Counting the levels of a Klapisch-type model potential

In the continuum in three dimensions, H = −½∇² + V(r) in atomic units, with V(r) = −(1 + 18e^(−4r) + 2r e^(−2r))/r. For E = −0.01, −0.02 and −0.04, limit the number N(ℓ) of levels below E with angular momentum ℓ, and the total Σ(2ℓ + 1)N(ℓ).

Limits and their constants are rounded outwards to the digits shown (lower ones down, upper ones up), before being turned into whole counts; bounds on q may have an extra margin. The tables' limits and the percentages come from the printed numbers.

In t = ln r, N(ℓ) counts the levels of −d²/dt² − q below −λ², where λ = ℓ + ½ and q = r²(E − V)/0.5. At E = −0.01, q = r(2 − 0.02r + 4r e^(−2r) + 36e^(−4r)), which peaks at r ≈ 50 and vanishes at 100. As q ≤ 50.01 ≤ 7.5², only ℓ ≤ 6 can count (Hardy). Each nodal interval needs its own share of ∫q₊^p dt, where q₊ = max(q, 0) (Bargmann for p = 1, otherwise Glaser–Martin–Grosse–Thirring):
∫q₊ dt ≈ 110.00, times 1/2, gives N ≤ 55.01/λ
∫q₊² dt ≈ 3369.5, times 3/16, gives N ≤ 631.8/λ³
∫q₊⁴ dt ≈ 5714800, times 945/8192, gives N ≤ 659300/λ⁷
∫√q₊ dt ≈ 27.572, times 2/π, gives N ≤ 17.56, as V is monotonic (Calogero–Cohn)
Solvable wells in t, with y ∝ r^b, give both limits. Morse's c + A(2y − y²) has ⌈(√A − √(λ² − c))/|b| − ½⌉ levels. A negative count means none. Interval arithmetic proves:
(a) Aimed at ℓ = 0, y = r/50 allows q ≥ 50(2y − y²), so N ≥ ⌈6.571 − λ⌉.
(b) Aimed at ℓ = 4, y = r/50 allows q ≤ 4.01 + 46(2y − y²), so N ≤ ⌈6.283 − √(λ² − 4.01)⌉ for λ² > 4.01.
(c) Aimed at ℓ = 0, y = (r/36)^(2/3) allows q ≤ 0.15 + 64(2y − y²), so N ≤ ⌈11.500 − 3√(λ² − 0.15)/2⌉.
The table has the three integral limits that depend on λ, which are to be rounded down, and the lettered ones, which are to be rounded up. Then come the range that all the limits prove, Calogero and Cohn's included, and the true N from a validated node count.
ℓ | p=1 | p=2 | p=4 | (a) | (b) | (c) | proved | N
0 | 110.1 | 5060 | 84400000 | 6.07 | none | 11.03 | 7–12 | 8
1 | 36.7 | 188 | 38600 | 5.07 | none | 9.33 | 6–10 | 7
2 | 22.1 | 40.5 | 1090 | 4.07 | 4.79 | 7.80 | 5 | 5
3 | 15.8 | 14.8 | 103 | 3.07 | 3.42 | 6.29 | 4 | 4
4 | 12.3 | 6.94 | 17.7 | 2.07 | 2.26 | 4.78 | 3 | 3
5 | 10.1 | 3.80 | 4.34 | 1.07 | 1.17 | 3.28 | 2 | 2
6 | 8.47 | 2.31 | 1.35 | 0.07 | 0.10 | 1.77 | 1 | 1
The total, 144, is bracketed by 7 + 18 + 25 + 28 + 27 + 22 + 13 = 140 and 12 + 30 + 25 + 28 + 27 + 22 + 13 = 157. For ℓ ≤ 6, Bargmann alone allows 755, and all the integrals 351. Numerically, as λ rises from ½, N drops at λ ≈ 0.995, 1.554, 1.817, 2.576, 3.571, 4.571, 5.571 and 6.571. These have Σλ ≈ 27.226 and Σλ³ ≈ 625.50, which are 49% and 99% of their Lieb–Thirring limits, 55.01 and 631.8.

At E = −0.02, q = r(2 − 0.04r + 4r e^(−2r) + 36e^(−4r)), which peaks at r ≈ 25 and vanishes at 50.0. As q ≤ 25.01 ≤ 5.5², only ℓ ≤ 4 can count. The integrals are about 60.000, 869.42, 357660 and 21.068, so N ≤ 30.01/λ, 163.1/λ³, 41260/λ⁷ and 13.42.
(a) Aimed at ℓ = 0, y = r/25 allows q ≥ 25(2y − y²), so N ≥ ⌈4.500 − λ⌉.
(b) Aimed at ℓ = 3, y = r/25 allows q ≤ 4.01 + 21(2y − y²), so N ≤ ⌈4.083 − √(λ² − 4.01)⌉ for λ² > 4.01.
(c) Aimed at ℓ = 0, y = √(r/25) allows q ≤ 0.01 + 25(2y − y²), so N ≤ ⌈9.500 − 2√(λ² − 0.01)⌉.
ℓ | p=1 | p=2 | p=4 | (a) | (b) | (c) | proved | N
0 | 60.1 | 1310 | 5290000 | 4.00 | none | 8.53 | 4–9 | 6
1 | 20.1 | 48.4 | 2420 | 3.00 | none | 6.51 | 3–7 | 5
2 | 12.1 | 10.5 | 67.7 | 2.00 | 2.59 | 4.51 | 2–3 | 3
3 | 8.58 | 3.81 | 6.42 | 1.00 | 1.22 | 2.51 | 1–2 | 2
4 | 6.67 | 1.79 | 1.11 | 0.00 | 0.06 | 0.51 | 0–1 | 1
The total, 59, is bracketed by 4 + 9 + 10 + 7 = 30 and 9 + 21 + 15 + 14 + 9 = 68.

At E = −0.04, q = 2r − 0.08r² + 4r²e^(−2r) + 36r e^(−4r), which peaks at r ≈ 12 and vanishes at 25.0. As q ≤ 12.51 ≤ 4.5², only ℓ ≤ 3 can count. The integrals are about 35.000, 244.21, 22826 and 16.474, so N ≤ 17.51/λ, 45.79/λ³, 2634/λ⁷ and 10.49.
Pöschl and Teller's c + Ay/(1 + y)² has ⌈(√(A + b²/4) − 2√(λ² − c))/b − ½⌉ levels.
(a) Aimed at ℓ = 0, y = r/12 allows q ≥ 12(2y − y²), so N ≥ ⌈2.964 − λ⌉.
(b) Aimed at ℓ = 2, y = (r/11)^(5/2) allows q ≤ 4.28 + 36y/(1 + y)², so N ≤ ⌈1.952 − 4√(λ² − 4.28)/5⌉ for λ² > 4.28.
(c) Aimed at ℓ = 0, y = √(r/8.4) allows q ≤ 0.07 + 14(2y − y²), so N ≤ ⌈6.984 − 2√(λ² − 0.07)⌉.
ℓ | p=1 | p=2 | p=4 | (a) | (b) | (c) | proved | N
0 | 35.1 | 367 | 338000 | 2.46 | none | 6.14 | 3–7 | 5
1 | 11.7 | 13.6 | 155 | 1.46 | none | 4.04 | 2–5 | 3
2 | 7.01 | 2.94 | 4.32 | 0.46 | 0.83 | 2.02 | 1 | 1
3 | 5.01 | 1.07 | 0.41 | −0.54 | −0.30 | 0.01 | 0 | 0
The total, 19, is bracketed by 3 + 6 + 5 = 14 and 7 + 15 + 5 = 27.

Where the rounded working above lands on a short decimal, the bound is taken one unit further out, to allow for the digits not shown.